Single positivity conditions for spinless fermions on a sawtooth ring of three triangles

The c are fermion operators, and n = c†c. There are N particles. Enclose the lowest eigenvalue E₀ of
  (a) H = 4n₁n₂ + 6n₁n₃ + 6n₁n₅ + 4n₁n₆ + 4n₂n₃ + 4n₃n₄ + 6n₃n₅ + 4n₄n₅ + 4n₅n₆ − (c†₁c₂ + c†₁c₃ + c†₁c₅ + c†₁c₆ + c†₂c₃ + c†₃c₄ + c†₃c₅ + c†₄c₅ + c†₅c₆ + h.c.); N = 3
  (b) H = 6n₁n₂ + 4n₁n₃ + 4n₁n₅ + 6n₁n₆ + 6n₂n₃ + 6n₃n₄ + 4n₃n₅ + 6n₄n₅ + 6n₅n₆ + (c†₁c₂ + c†₁c₃ + c†₁c₅ + c†₁c₆ + c†₂c₃ + c†₃c₄ + c†₃c₅ + c†₄c₅ + c†₅c₆ + h.c.); N = 2

Bounds are rounded outwards (lower ones down, upper ones up). Percentages come from the rounded numbers as printed.

(a) H is unchanged by complex conjugation and the site permutations (1 3 5)(2 4 6) and (1 3)(4 6). Average the ground state over the group that these generate, and write ≃ between operators that then have equal means. Then H ≃ −12c†₁c₂ − 6c†₁c₃ + 24n₁n₂ + 18n₁n₃. The aim is to write this as a constant plus positive multiples of operators P with ⟨P⟩ ≥ 0. Below, |A|² is A†A. The standard conditions D, Q and G are A†A for A made of cc, c†c† and c†c, while T1 and T2 are A†A + AA† for ccc and c†cc.

With inequalities on single sites and bonds, the operators are
  P₁ = n₁n₂ (D)
  P₂ = (1 − n₁)(1 − n₂) = 1 − n₁ − n₂ + n₁n₂ (Q)
  P₃ = |n₁(1 − n₂) − c†₁c₂|² = n₁ + n₂ − 2n₁n₂ − (c†₁c₂ + h.c.) ≃ n₁ + n₂ − 2c†₁c₂ − 2n₁n₂
  P₄ = n₁n₃ (D)
  P₅ = (1 − n₁)(1 − n₃) = 1 − n₁ − n₃ + n₁n₃ ≃ 1 − 2n₁ + n₁n₃ (Q)
  P₆ = |n₁(1 − n₃) − c†₁c₃|² = n₁ + n₃ − 2n₁n₃ − (c†₁c₃ + h.c.) ≃ 2n₁ − 2c†₁c₃ − 2n₁n₃
Then H ≃ 30P₁ + 6P₂ + 6P₃ + 21P₄ + 3P₅ + 3P₆ − 9, so E₀ ≥ −9.

Allowing triangles too, the new operators are
  P₇ = Σn − 3 ≃ −3 + 3n₁ + 3n₂ (mean 0)
  P₈ = |3n₁(1 − n₂) − c†₁c₂|² = 9n₁ + n₂ − 10n₁n₂ − (3c†₁c₂ + h.c.) ≃ 9n₁ + n₂ − 6c†₁c₂ − 10n₁n₂
  P₉ = n₁n₂n₃ + (1 − n₁)(1 − n₂)(1 − n₃) = 1 − n₁ − n₂ − n₃ + n₁n₂ + n₁n₃ + n₂n₃ ≃ 1 − 2n₁ − n₂ + 2n₁n₂ + n₁n₃ (T1)
Then 3H ≃ 6P₄ + 9P₆ + 20P₇ + 6P₈ + 66P₉ − 6, so E₀ ≥ −2.

For an upper bound, fill the orthogonal orbitals (1, −1, 0, 1, 1, 4), (0, 1, 1, 4, 1, −1) and (1, 4, 1, −1, 0, 1). Then γᵢⱼ = ⟨c†ᵢcⱼ⟩ is the sum of vᵢvⱼ/|v|² over the orbitals v, so γ₁₁ = γ₃₃ = γ₅₅ = 1/10, γ₂₂ = γ₄₄ = γ₆₆ = 9/10, γ₁₂ = γ₃₄ = γ₅₆ = 3/20, γ₁₃ = γ₁₅ = γ₃₅ = 1/20, γ₁₆ = γ₂₃ = γ₄₅ = 1/4. By Wick's theorem, ⟨nᵢnⱼ⟩ = γᵢᵢγⱼⱼ − γᵢⱼ², so ⟨n₁n₂⟩ = ⟨n₃n₄⟩ = ⟨n₅n₆⟩ = 27/400, ⟨n₁n₃⟩ = ⟨n₁n₅⟩ = ⟨n₃n₅⟩ = 3/400, ⟨n₁n₆⟩ = ⟨n₂n₃⟩ = ⟨n₄n₅⟩ = 11/400. This gives −6·(3/20) − 6·(1/20) − 6·(1/4) = −27/10 from the hopping and 12·(27/400) + 18·(3/400) + 12·(11/400) = 51/40 from the interaction. So ⟨H⟩ = −1.425.

Hence −2 ≤ E₀ ≤ −1.425, a gap of 21% of the energy that the trial state gains by hopping (2.7). Numerically (uncertified) E₀ ≈ −1.5411, so the lower bound has 80% of the slack.

(b) Average as before. Then H ≃ 12c†₁c₂ + 6c†₁c₃ + 36n₁n₂ + 12n₁n₃.

With inequalities on single sites and bonds, the operators are
  P₁ = 2 − Σn ≃ 2 − 3n₁ − 3n₂ (mean 0)
  P₂ = n₁n₂ (D)
  P₃ = |n₁(1 − n₂) + c†₁c₂|² = n₁ + n₂ − 2n₁n₂ + (c†₁c₂ + h.c.) ≃ n₁ + n₂ + 2c†₁c₂ − 2n₁n₂
  P₄ = |n₁(1 − n₂) + 2c†₁c₂|² = n₁ + 4n₂ − 5n₁n₂ + (2c†₁c₂ + h.c.) ≃ n₁ + 4n₂ + 4c†₁c₂ − 5n₁n₂
  P₅ = n₁n₃ (D)
  P₆ = |n₁(1 − n₃) + c†₁c₃|² = n₁ + n₃ − 2n₁n₃ + (c†₁c₃ + h.c.) ≃ 2n₁ + 2c†₁c₃ − 2n₁n₃
Then 3H ≃ 10P₁ + 150P₂ + 6P₃ + 6P₄ + 54P₅ + 9P₆ − 20, so E₀ ≥ −20/3 ≥ −6.6667.

Allowing triangles too, the new operators are
  P₇ = |c₁ + c₂ + c₃|² = n₁ + n₂ + n₃ + (c†₁c₂ + c†₁c₃ + c†₂c₃ + h.c.) ≃ 2n₁ + n₂ + 4c†₁c₂ + 2c†₁c₃
  P₈ = n₁n₂n₃ + (1 − n₁)(1 − n₂)(1 − n₃) = 1 − n₁ − n₂ − n₃ + n₁n₂ + n₁n₃ + n₂n₃ ≃ 1 − 2n₁ − n₂ + 2n₁n₂ + n₁n₃ (T1)
Then H ≃ 30P₂ + 9P₅ + 3P₇ + 3P₈ − 3, so E₀ ≥ −3.

For an upper bound, take the state (unnormalized; a ket lists its sites' occupations, and its own creation operators stand in the order of those sites):
  |110000⟩ − |101000⟩ + 6|100100⟩ − 2|100010⟩ + |100001⟩ − 6|010100⟩ + 6|010010⟩ − 3|010001⟩ − |001010⟩ − |001001⟩ + 4|000101⟩ − |000011⟩ on sites 1, 2, 3, 4, 5 and 6, with ⟨c†₁c₂⟩ = −51/143, ⟨c†₁c₃⟩ = ⟨n₁n₂⟩ = ⟨n₁n₃⟩ = ⟨n₁n₆⟩ = ⟨n₃n₅⟩ = ⟨n₅n₆⟩ = 1/143, ⟨c†₁c₅⟩ = −8/143, ⟨c†₁c₆⟩ = −24/143, ⟨c†₂c₃⟩ = −4/143, ⟨c†₃c₄⟩ = −10/143, ⟨c†₃c₅⟩ = 3/143, ⟨c†₄c₅⟩ = −4/11, ⟨c†₅c₆⟩ = −19/143, ⟨n₁n₅⟩ = 4/143, ⟨n₂n₃⟩ = ⟨n₃n₄⟩ = ⟨n₄n₅⟩ = 0
This gives 2·(−51/143) + 2·(1/143) + 2·(−8/143) + 2·(−24/143) + 2·(−4/143) + 2·(−10/143) + 2·(3/143) + 2·(−4/11) + 2·(−19/143) = −328/143 from the hopping and 26·(1/143) + 4·(4/143) = 42/143 from the interaction. So ⟨H⟩ = −2.

Hence −3 ≤ E₀ ≤ −2, a gap of 44% of the energy that the trial state gains by hopping (2.294). Numerically E₀ ≈ −2.0436, so the lower bound has 96% of the slack.